Lower bounds from smaller clusters, for a biexciton with hole masses 5 and 1 and electron mass 3

Four point charges move in continuous three-dimensional space, with H = Σ pᵢ²/2mᵢ + Σᵢ<ⱼ qᵢqⱼ/rᵢⱼ and ħ = 1. Particles 1 to 4 have charges +1, −1, −1, +1 and masses 5, 3, 3, 1. E is the bottom of the spectrum, at zero total momentum, with identical particles symmetric in space. Labels such as 12 name groups of particles. Bound E by splitting H.

Bounds are rounded outwards (lower ones down, upper ones up). Gaps, and percentages of them, come from the printed numbers.

If H is split into pieces, E is at least the sum of their ground energies. An attraction −g/r with kinetic energy νk²/2, where the momentum k is conjugate to the separation, has the ground energy −g²/(2ν). An isolated pair has ν = 1/mᵢ + 1/mⱼ:
attracting pairs | g | ν | energy alone
12, 13 | 1 | 8/15 | −0.9375
24, 34 | 1 | 4/3 | −0.375

Drop the repulsions (14, 23) and divide each particle's kinetic energy equally among its attractions. Rounded down, the pairs get ν₁₂ = ν₁₃ = 4/15; ν₂₄ = ν₃₄ = 2/3, so E ≥ −½[2 × 1/(4/15) + 2 × 1/(2/3)] = −5.2500. Better, particle 1 gives 0.5 to 12 and 0.5 to 13; 2 gives all to 12; 3 gives all to 13; 4 gives 0.5 to 24 and 0.5 to 34. Then ν₁₂ = ν₁₃ = 13/30; ν₂₄ = ν₃₄ = 0.5, and E ≥ −½[2 × 1/(13/30) + 2 × 1/0.5] ≥ −4.3077.

At zero total momentum p₁ can be eliminated, and any combination Σcₙpₙ with cⱼ − cᵢ = 1 (and c₁ = 0) is conjugate to the separation of i and j. A semidefinite program picks
k₁₂ = p₂ + 0.24p₃ + 0.465p₄, ν₁₂ = 0.47
k₁₃ = 0.24p₂ + p₃ + 0.465p₄, ν₁₃ = 0.47
k₂₄ = −0.198p₂ + 0.083p₃ + 0.802p₄, ν₂₄ = 0.773
k₃₄ = 0.083p₂ − 0.198p₃ + 0.802p₄, ν₃₄ = 0.773
To three decimals, Σνk² is 0.533p₂² + 0.533p₃² + 1.198p₄² + 0.4p₂·p₃ + 0.399p₂·p₄ + 0.399p₃·p₄, and twice the kinetic energy is 0.533p₂² + 0.533p₃² + 1.2p₄² + 0.4p₂·p₃ + 0.4p₂·p₄ + 0.4p₃·p₄. Unrounded, the latter minus the former is positive semidefinite. So E ≥ −½[2 × 1/0.47 + 2 × 1/0.773] ≥ −3.4214.

A triple can also keep part of a repulsion. Each takes a positive part of the kinetic form, which fixes its three ν (rounded here, with their shares of the isolated values; the rest of each is spent in triples that lack that pair). Its energy is at least inf (hφ)/φ for its Hamiltonian h and any φ > 0 (Barta). Here log φ is a polynomial of 255 terms in compactified distances, and Bernstein expansions verify the infimum. With optimized shares:
123: potential −0.66/r₁₂ − 0.66/r₁₃ + 0.73/r₂₃, with ν₁₂ = 0.3213 (60%), ν₁₃ = 0.3213 (60%), ν₂₃ = 0.1584 (24%). Its pair 12 alone would have −0.6779, and the triple is above −0.68552.
124 (and likewise 134): potential −0.34/r₁₂ − 0.59/r₂₄ + 0.5/r₁₄, with ν₁₂ = 0.2074 (39%), ν₂₄ = 0.5528 (41%), ν₁₄ = 0.1389 (12%). Its pair 24 alone would have −0.3149, and the triple is above −0.31703.
234: potential −0.41/r₂₄ − 0.41/r₃₄ + 0.27/r₂₃, with ν₂₄ = 0.6427 (48%), ν₃₄ = 0.6427 (48%), ν₂₃ = 0.0041 (0.62%). Its pair 24 alone would have −0.1308, and the triple is above −0.20789.
So E ≥ −0.68552 − 2 × 0.31703 − 0.20789 ≥ −1.5275.

Alternatively, keep all six forces. At each distance R of its nuclei, a hydrogen molecule's electrons lie above the clamped curve W(R), which includes 1/R and is bounded below separately. Let −ε(s) be the resulting lower bound on the nuclear motion sk²/2 + W, so that ε(0) = 1.1746. Let 2 and 3 play the molecule's electrons, with an inverse mass of at least a = 0.3333, and keep only the relative motion of 1 and 4, whose inverse masses, rounded down, add up to ν = 1.2. Scaling gives s = ν/a ≥ 3.6, and E ≥ −ε/a = −1.0118/0.3333 ≥ −3.0358. Better, give a share θ of the whole potential to this molecule, with a = 0.3293, and the rest to a second, of opposite charges, in which 1 and 4 play the electrons, with inverse mass b = 0.2. What is left lets the nuclei vibrate with s = (1.2 − 2b)/a ≥ 2.4 and (0.6666 − 2a)/b ≥ 0.04. So E ≥ −1.0118θ²/a − 1.1181(1 − θ)²/b, whose maximum, near θ = 0.645, is at least −1.9829. The value ε = 1.0118 isn't set by the well, but is all that is proved about W beyond R = 170.

From above, 200 correlated Gaussians give E ≤ −1.3592, in ball arithmetic. Relative to that energy:
pieces | E ≥ | gap | seconds
pairs, equal shares | −5.2500 | 286% | –
pairs, tuned shares | −4.3077 | 217% | –
pairs, mixed momenta | −3.4214 | 152% | 0.02
triples | −1.5275 | 12% | 73
one hydrogen molecule | −3.0358 | 123% | –
two hydrogen molecules | −1.9829 | 46% | –
Thus −1.5275 ≤ E ≤ −1.3592, from the row for triples. Triples close 92% of the gap that pairs leave.

The rest is uncertified. The triples' own trial energies add up to −1.5146, so up to about 7.7% of their gap comes from bounding them, and the rest from the splitting. With the repulsions dropped, the best triples would give about −3.34. In the Gaussian state the repulsion is 0.508 (14) and 0.626 (23), or 55% of the pairs' gap of 2.0622. Each triple's mean in that state exceeds its bound. The last column is the loss, relative to |E|, of the best splitting without that triple and its copies.
triple | mean | excess, over all copies | loss without it
123 | −0.65673 | 0.02879 | 42%
124 (×2) | −0.27071 | 0.09264 | 47%
234 | −0.16114 | 0.04675 | 11%

The relaxations' optimal ⟨1/r⟩, beside the Gaussian state's:
pairs | coupling | pairs' optimum | triples' optimum | Gaussians
12, 13 | −1 | 2.13 | 1.3 | 1.30
14 | +1 | dropped | 0.38 | 0.508
23 | +1 | dropped | 0.47 | 0.626
24, 34 | −1 | 1.29 | 0.66 | 0.628